Delsarte–Yudin and Cohn–Woo three-point bounds for 10 axes on ℝP² with the logarithmic repulsion −ln r

N = 10 undirected axes in ℝ³ act as classical particles. Two at an angle θ have the distance r = sin θ. The energy E sums −ln r over all 45 pairs, and E₀ is its minimum.

Bounds are rounded outwards (lower ones down, upper ones up). The percentages that pairs and triples leave or close come from the printed bounds.

With t = cos²θ, a pair has f(t) = −½ ln(1 − t). The zonal polynomials of ℝP² are P₁ = (3t − 1)/2, P₂ = (35t² − 30t + 3)/8, P₃ = (231t³ − 315t² + 105t − 5)/16, P₄ = (6435t⁴ − 12012t³ + 6930t² − 1260t + 35)/128, … By the addition theorem, each structure factor S_k = 1 + (1/5) Σ_pairs P_k(t) is a sum of squares. For h = Σ c_k P_k,
E = 50 c₀ − 5 h(1) + Σ_pairs (f − h) + 5 Σ_(k≥1) c_k S_k,
so E₀ ≥ 50 c₀ − 5 h(1) if h ≤ f and c₁, c₂, … ≥ 0.

Where should h touch f? The uniform moments are ⟨t^j⟩ = 1/3, 1/5, 1/7, … If S₁ to S_m vanished, a particle's 9 partners would have Σ t^j = 10⟨t^j⟩ − 1 = 7/3, 1, 3/7, … up to j = m. Rule m, the Gauss or Radau quadrature for these sums, puts w partners at each root t of a polynomial. As f's derivatives are nonnegative, its Hermite interpolant there is an h ≤ f. Each has c_k ≥ 0, and proves E₀ ≥ 5 Σ w f. The last column is the rule's own 1 + Σ w P_(m+1)(t), which no real configuration can make negative. All entries are calculated from the unrounded t and w.
m | polynomial | t (w) | f(t) | lower bound | S_(m+1)
1 | 27t − 7 | 7/27 (9) | 0.1501 | 6.752 | −1.7
2 | t(7t − 3) | 0 (3.56), 3/7 (5.44) | 0, 0.2798 | 7.6169 | 0
The rule for m = 3 is the same. Rule 2 has S₄ = 3.6, S₅ = −0.40, S₆ = 0.56, S₇ = 1.0, S₈ = 2.6. Imposing S_k ≥ 0 up to k = 14 gives 7.6263.

For an explicit h of degree 2, round the nodes to 0, 0.4, 0.4 (doubled where h is tangent). Calculated unrounded and shown to 6 decimals, f's divided differences are
order 0: 0, 0.255413, 0.255413
order 1: 0.638532, 0.833333
order 2: 0.487003
h = 0.638532t + 0.487003t(t − 0.4)
= 0.443731t + 0.487003t²
= 0.245311 + 0.574108 P₁ + 0.111315 P₂.
Here f − h = t(t − 0.4)² f⁽³⁾(ξ)/6 ≥ 0, h(1) = 0.930734 and E₀ ≥ 7.611.

Could real particles follow rule 2? Call its shells A, B. The polynomials ℓ_a = Σ ℓ_ak P_k that are 1 on shell a and 0 on the others are 0.2222 − 1.5556 P₁, 0.7778 + 1.5556 P₁. Sums of their products would be uniform averages, so a pair in shell c, at t, would carry 10 Σ ℓ_ak ℓ_bk P_k(t)/n_k − ℓ_a(1)δ_bc − ℓ_b(1)δ_ac triangles with the other sides a and b, where n_k = 1, 5 counts harmonics. The table uses the unrounded t and ℓ.
ab on c | Gram determinant (best signs) | count
AA on A | 1 | 0.741
AB on A | 0.571 | 1.815
BB on A | 0.143 | 3.63
AA on B | 0.571 | 1.185
AB on B | 0.143 | 2.37
BB on B | 0.275 | 2.074
The counts aren't all integers.

For three distinct particles x, y, z let u = x·y, v = x·z, p = y·z − uv and q = (1 − u²)(1 − v²). The zonal polynomials of the azimuths about x become Q₀ = 1, Q₁ = p, Q₂ = 2p² − q, Q₃ = 4p³ − 3pq, Q₄ = 8p⁴ − 8p²q + q², Q₅ = 16p⁵ − 20p³q + 5pq², … Averaged over triples, for i, j of the parity of k, M_k[i, j] = 8⟨u^i v^j Q_k⟩ + ⟨u^(i+j) (1 − u²)^k⟩ is positive semidefinite, by the same addition theorem, and the Gram determinant requires q ≥ p². A semidefinite program adds this up to total degree D, and interval arithmetic verifies its bound.
D | moments | nearest shells t (w) with w > 0.06, uncertified | lower bound | seconds
8 | 14 | 0.01 (3.7), 0.43 (5.3) | no gain | 0.3
12 | 33 | 0.01 (3.5), 0.08 (0.2), 0.43 (5.3) | 7.6277 | 0.7
16 | 63 | 0 (2), 0.02 (1.7), 0.31 (0.9), 0.45 (4.4), 0.59 (0.1) | 7.6470 | 0.9
20 | 107 | 0.001 (2.4), 0.03 (1.1), 0.18 (0.4), 0.39 (1.6), 0.46 (3.4) | 7.65352 | 4.6
24 | 168 | 0.01 (3.3), 0.12 (0.6), 0.34 (0.7), 0.45 (4.1), 0.52 (0.4) | 7.65420 | 37
At D = 24 the partners aren't all resolved into sharp shells. Each t is a group's mean, and the rms spread about the means is 0.02.

The best of 1000 numerical descents has, numerically, the point group D6h, 3 kinds of site (6 + 3 + 1) and the Delaunay coordinations 5 (×6), 6 (×4). Its pairs lie at t = 0 (×9), 0.007 (×6), 0.049 (×3), 1/4 (×3), 0.389 (×6), 0.458 (×12), 0.483 (×6), where f = 0, 0.003535, 0.02514, 0.1438, 0.2466, 0.3063, 0.3294 (at the unrounded t). Its verified energy gives 7.65420 ≤ E₀ ≤ 7.65926. Random positions average 13.808, so the correlation energy (the amount that the upper bound saves) is 6.149. Pairs alone leave 0.54% of the correlation energy. Triples close 0% of that at D = 8, 4.2% at D = 12, 62.8% at D = 16, 82.6% at D = 20 and 84.6% at D = 24, leaving 0.082%.

At D = 16 the gain over pairs (uncertified) falls to 57% without M₁, 53% without M₂, 68% without M₃, 47% without M₄ and 50% without M₅. It stays above 95% without any one of q ≥ p² and M₀. These tests don't cover the other constraints. At D = 24, S₁ to S₆ are 0.00031, 0.0033, 0.21, 3.0, 0.25, 0.35 in the relaxed optimum and 1.3×10⁻⁶, 0.016, 0.17, 3.1, 0.18, 0.45 in the trial. On the trial, the certificate's slack comes from M₃ (27%), M₂ (22%), M₀ (12%), M₅ (10%), penalized triangles (7%), M₁₀ (6%), M₄ (6%) and smaller terms (10%). No pair's slack can exceed the gap, so interval bounds on it show that a ground state has every r ≥ 0.33.